22 free fermions in a floor plan of eight rectangles

· A B C
· D E ·
F G H ·

The lettered columns are 1, 2, 1 and 1 wide, and the rows, from the top, 3, 2 and 3 high. Spinless fermions fill the lowest 22 levels λₙ of the continuum −∇² in their union, which has hard walls. Bound each level and the total energy. Which particle numbers close a shell?

Bounds, including those on the gaps between levels, are rounded outwards (lower ones down, upper ones up). Gaps and percentages come from the printed bounds.

With area 30, the Li–Yau bound on the sum is 2π×22²/30 ≥ 101.3. Cutting the region into rectangles, and freeing each side that isn't entirely wall, lowers every level. A rectangle's levels are π² times the sum of (half-waves/length)² along x and y:

piece | size | hard on | levels/π²
ABC | 4×3 | left, right, top | (1/4)² + (1/6)² = 13/144; (1/2)² + (1/6)² = 5/18; (1/4)² + (1/2)² = 5/16; (1/2)² + (1/2)² = 1/2; (3/4)² + (1/6)² = 85/144; (1/4)² + (5/6)² = 109/144; (3/4)² + (1/2)² = 13/16; (1/2)² + (5/6)² = 17/18; 1 + (1/6)² = 37/36; too high: 1 + (1/2)² = 5/4
DE | 3×2 | left, right | (1/3)² + 0 = 1/9; (1/3)² + (1/2)² = 13/36; (2/3)² + 0 = 4/9; (2/3)² + (1/2)² = 25/36; 1 + 0 = 1; too high: (1/3)² + 1 = 10/9
FGH | 4×3 | left, right, bottom | (1/4)² + (1/6)² = 13/144; (1/2)² + (1/6)² = 5/18; (1/4)² + (1/2)² = 5/16; (1/2)² + (1/2)² = 1/2; (3/4)² + (1/6)² = 85/144; (1/4)² + (5/6)² = 109/144; (3/4)² + (1/2)² = 13/16; (1/2)² + (5/6)² = 17/18; 1 + (1/6)² = 37/36; too high: 1 + (1/2)² = 5/4

Hard partitions raise every level:

piece | size | levels/π²
ABC, FGH | 4×3 | (1/4)² + (1/3)² = 25/144; (1/2)² + (1/3)² = 13/36; (1/4)² + (2/3)² = 73/144; (3/4)² + (1/3)² = 97/144; (1/2)² + (2/3)² = 25/36; (3/4)² + (2/3)² = 145/144; (1/4)² + 1 = 17/16; 1 + (1/3)² = 10/9; (1/2)² + 1 = 5/4; too high: 1 + (2/3)² = 13/9
DE | 3×2 | (1/3)² + (1/2)² = 13/36; (2/3)² + (1/2)² = 25/36; (1/3)² + 1 = 10/9; 1 + (1/2)² = 5/4; too high: (2/3)² + 1 = 13/9

Crouzeix–Raviart levels μₙ on triangles of diameter at most h give 1/λₙ ≤ 1/μₙ + (0.1893h)² (Liu). This proves λ₂₅ ≥ 13.3, which lets the Lehmann–Goerisch method turn 24 piecewise polynomial Ritz functions into lower bounds. Level by level, there are four lower bounds and two upper ones:

n | ≥ cut | ≥ enclosing 5×8 box | ≥ Liu | ≥ Lehmann | ≤ Ritz | ≤ partitioned
1 | 0.89 | 0.54 | 1.06 | 1.07010 | 1.07011 | 1.72
2 | 0.89 | 1.01 | 1.34 | 1.35089 | 1.35090 | 1.72
3 | 1.09 | 1.73 | 2.13 | 2.13657 | 2.13658 | 3.57
4 | 2.74 | 1.78 | 3.07 | 3.08769 | 3.08770 | 3.57
5 | 2.74 | 2.19 | 3.40 | 3.42108 | 3.42109 | 3.57
6 | 3.08 | 2.86 | 3.51 | 3.54263 | 3.54265 | 5.01
7 | 3.08 | 2.96 | 4.53 | 4.56517 | 4.56518 | 5.01
8 | 3.56 | 3.70 | 4.78 | 4.82498 | 4.82499 | 6.65
9 | 4.38 | 4.04 | 5.65 | 5.70602 | 5.70604 | 6.65
10 | 4.93 | 4.16 | 6.00 | 6.05589 | 6.05590 | 6.86
11 | 4.93 | 4.25 | 6.50 | 6.56453 | 6.56454 | 6.86
12 | 5.82 | 4.94 | 6.58 | 6.65125 | 6.65127 | 6.86
13 | 5.82 | 5.43 | 6.93 | 7.00851 | 7.00854 | 9.94
14 | 6.85 | 5.94 | 7.84 | 7.93170 | 7.93173 | 9.94
15 | 7.47 | 6.02 | 8.50 | 8.61270 | 8.61276 | 10.49
16 | 7.47 | 6.47 | 9.21 | 9.33766 | 9.33774 | 10.49
17 | 8.01 | 6.93 | 9.64 | 9.81051 | 9.81066 | 10.97
18 | 8.01 | 7.13 | 10.05 | 10.22121 | 10.22142 | 10.97
19 | 9.32 | 7.40 | 10.38 | 10.53953 | 10.53972 | 10.97
20 | 9.32 | 7.70 | 10.56 | 10.72341 | 10.72353 | 12.34
21 | 9.86 | 7.95 | 11.04 | 11.22216 | 11.22260 | 12.34
22 | 10.14 | 8.78 | 11.13 | 11.31420 | 11.31463 | 12.34

Below, bracketing sums the cut and partitioned columns, and the finer Liu row and the last row sum theirs. The other rows are separate runs. Rows with a polynomial degree use Lehmann–Goerisch and Ritz, on meshes that are plain or graded towards the re-entrant corners. Liu's totals are compared with the last upper bound.

method | size | total ≥ | total ≤ | gap/upper | time
bracketing | 3 and 3 pieces | 120 | 169 | 29% | –
Liu, h = 0.71 | 774 edges | 122.4 | – | 16% | 0.1 s
Liu, h = 0.18 | 12744 edges | 143.8 | – | 1.3% | 3.8 s
degree 2 | 239 functions | no bound, as Ritz value 24 is 13.31 | 150.2 | – | 10 ms
degree 3 | 559 functions | 144.4 | 146.1 | 1.2% | 60 ms
degree 3, graded | 781 functions | 144.8 | 146.0 | 0.82% | 90 ms
degree 5, graded | 2861 functions | 145.6983 | 145.7003 | 0.0014% | 0.3 s

With λ₂₃ ≥ 12.16973, the lower bounds' mean spacing is 0.505. The widest proved gaps follow six particles (at least 1.02, or 2.0 spacings), three particles (at least 0.951, or 1.9 spacings) and 13 particles (at least 0.923, or 1.8 spacings). Even the narrowest, after eleven particles, is at least 0.086, so all 22 levels are simple.